First hole band in a continuum model of alternately twisted trilayer MoSe₂ at 3.7°, with a 20 meV bias

Take a moiré period of 5.1 nm and a mass of 0.6 mₑ, rounded so that a wave p = (h, j), in reciprocal vectors 60° apart, costs 129|p|² = 129(h² + hj + j²) meV. Summing over g = (1, 0), (−1, 1), (0, −1), and with illustrative couplings, one valley's holes see −16 Σ cos(g·r + 108°) + 10 in layer 1, −32 Σ cos(g·r − 108°) in layer 2 and −16 Σ cos(g·r + 108°) − 10 in layer 3. Tunnelling out of layer 2 multiplies by −9 Σ exp(iq·r), over q = (−1/3, −1/3), (2/3, −1/3), (−1/3, 2/3). Bloch vector k has p = k + G + K in layers 1 and 3 and k + G − K in layer 2, with K = (1/3, 1/3). G is any reciprocal vector. With bands E₁(k) ≤ E₂(k) ≤ …, bound the first one's width W and the gap Δ = min E₂ − max E₁, and test whether the band is topological.

Bounds not marked as approximate are rounded outwards (lower ones down, upper ones up), scaled squared distances up and margins down. Percentages and bounds on W and Δ come from the printed numbers.

The potential is at least −94 and the tunnelling at most 38.2 in norm, so H ≥ 129|p|² − 132.2. Using that on the waves beyond a cutoff, in the Schur complement, gives a lower matrix to set against Ritz's. At Γ and ±K, combine each wave with its turns by 120°, which takes (1, 0) to (−1, 1), and by 240°, weighted by 1, ωᵐ and ω²ᵐ, with ω = exp(2πi/3). H conserves this rotation index m, and the waves with |p|² ≤ 1/3 give these small matrices:

k | m | layer: diagonal entry | size of coupling | lowest level ≤ | with more waves
Γ | 0 | 1: 43 + 10 − 16 cos 108° ≈ 57.94; 2: 43 − 32 cos 108° ≈ 52.89; 3: 43 − 10 − 16 cos 108° ≈ 37.94 | 18, 18 | 22.7 | [21.4, 21.5]
Γ | 1 | 1: 43 + 10 − 16 cos 228° ≈ 63.71; 2: 43 − 32 cos 228° ≈ 64.41; 3: 43 − 10 − 16 cos 228° ≈ 43.71 | 9, 9 | 39.9 | [34.7, 34.8]
Γ | 2 | 1: 43 + 10 − 16 cos 348° ≈ 37.35; 2: 43 − 32 cos 348° ≈ 11.70; 3: 43 − 10 − 16 cos 348° ≈ 17.35 | 9, 9 | 3.5 | [−1.2, −1.1]
K | 0 | 1: 43 + 10 − 16 cos 108° ≈ 57.94; 2: 0; 3: 43 − 10 − 16 cos 108° ≈ 37.94 | 9√3, 9√3 | −8.8 | [−19.3, −19.2]
K | 1 | 1: 43 + 10 − 16 cos 348° ≈ 37.35; 3: 43 − 10 − 16 cos 348° ≈ 17.35 | 0 | 17.4 | [13.9, 14.0]
K | 2 | 1: 43 + 10 − 16 cos 228° ≈ 63.71; 3: 43 − 10 − 16 cos 228° ≈ 43.71 | 0 | 43.8 | [39.6, 39.7]
−K | 0 | 1: 10; 2: 43 − 32 cos 108° ≈ 52.89; 3: −10 | 9√3, 9√3 | −14.2 | [−17.1, −17.0]
−K | 1 | 2: 43 − 32 cos 348° ≈ 11.70 | – | 11.7 | [1.5, 1.6]
−K | 2 | 2: 43 − 32 cos 228° ≈ 64.41 | – | 64.5 | [52.8, 52.9]

In the whole zone |k| ≤ 1/√3, and one lower matrix serves for all levels below 18 if the omitted waves lie higher:

waves | omitted waves at least | upper − lower for E₁ and E₂ at the corners
36 | 129(√(13/3) − 1/√3)² − 132.2 ≈ 160 | up to about 1.6
63 | 129(√(19/3) − 1/√3)² − 132.2 ≈ 353 | up to about 0.039
108 | 129(√(31/3) − 1/√3)² − 132.2 ≈ 765 | up to about 0.00013

The rotations and a mirror with complex conjugation leave 1/6 of the zone, a triangle with corners Γ = (0, 0), K′ = (2/3, −1/3) and K = (1/3, 1/3) (K′ is equivalent to −K). Cut it into cells, and let μ ≤ E₁ be the lower matrix's least eigenvalue. For any point c, μ − 129|k − c|² is concave in k, so its least value at the corners bounds the whole cell. With rounded entries, four triangles give E₁ ≥ −23.3:

corners | μ there | c | 129 × squared distance to c | least difference
Γ, (1/3, −1/6), (1/6, 1/6) | −1.2, −9.4, −12.0 | (0.23, 0.04) | 8.3, 4.2, 1.6 | −13.6
(1/6, 1/6), (1/3, −1/6), K | −12.0, −9.4, −19.3 | (0.33, 0.16) | 3.4, 13.7, 4.0 | −23.3
(1/3, −1/6), (1/2, 0), K | −9.4, −14.0, −19.3 | (0.33, 0.16) | 13.7, 3.6, 4.0 | −23.3
(1/3, −1/6), K′, (1/2, 0) | −9.4, −17.1, −14.0 | (0.61, −0.21) | 8.6, 1.5, 4.3 | −18.6

From above, freeze each cell's lowest state at its centre. Its energy is convex in k, so the corners prove E₁ ≤ 3.5:

corners | frozen state's energy there
Γ, (1/6, −1/12), (1/6, 1/6) | 3.2, −1.2, −6.5
(1/6, −1/12), (1/3, −1/6), (1/6, 1/6) | −1.6, −5.1, −5.7
(1/6, 1/6), (1/3, −1/6), K | −11.3, 3.5, −15.3
(1/3, −1/6), K′, K | −5.7, −6.5, 2.1

E₂ is bounded from below like E₁, after adding to the lower matrix a large multiple of the projector on the centre's lowest state, which has rank one. Conversely, E₁ ≤ −19.207 at K, E₁ ≥ −1.153 at Γ and E₂ ≤ −3.029 at about (0.534, −0.068), found by the bisection below, so Δ ≤ −1.876 and W ≥ 18.054. The slack is the distance to that, as a share of it. Now bisect the worst cell repeatedly, each half keeping its parent's bound if that is better. Here the corner values and distances aren't rounded.

triangles, at most | min E₁ ≥ | max E₁ ≤ | min E₂ ≥ | W ≤ | slack | time
4 | −23.1 | 3.5 | −6.7 | 26.6 | 47% | 0.2 s
16 | −19.220 | −1.073 | −3.228 | 18.147 | 0.52% | 1.2 s
64 | −19.220 | −1.152 | −3.030 | 18.068 | 0.078% | 3.5 s

So 18.054 ≤ W ≤ 18.068 and −1.878 ≤ Δ ≤ −1.876 meV. The bands overlap in energy, so these bounds don't show that band 1 is separate, or decide its Chern number.

As the phase varies from its 108°, these are the lowest state's m and the least margin by which it lies below the next:

phase | Γ | K | −K
10° | 0, by 40 | 0, by 49 | 0, by 25
40° | 0, by 31 | 0, by 48 | 0, by 23
70° | 0, by 6.2 | 0, by 39 | 0, by 20
100° | 2, by 17 | 0, by 33 | 0, by 20
130° | 2, by 18 | 0, by 32 | 0, by 17
160° | 2, by 15 | 0, by 33 | 0, by 19

So bands 1 and 2 touch at Γ between 70 and 100°.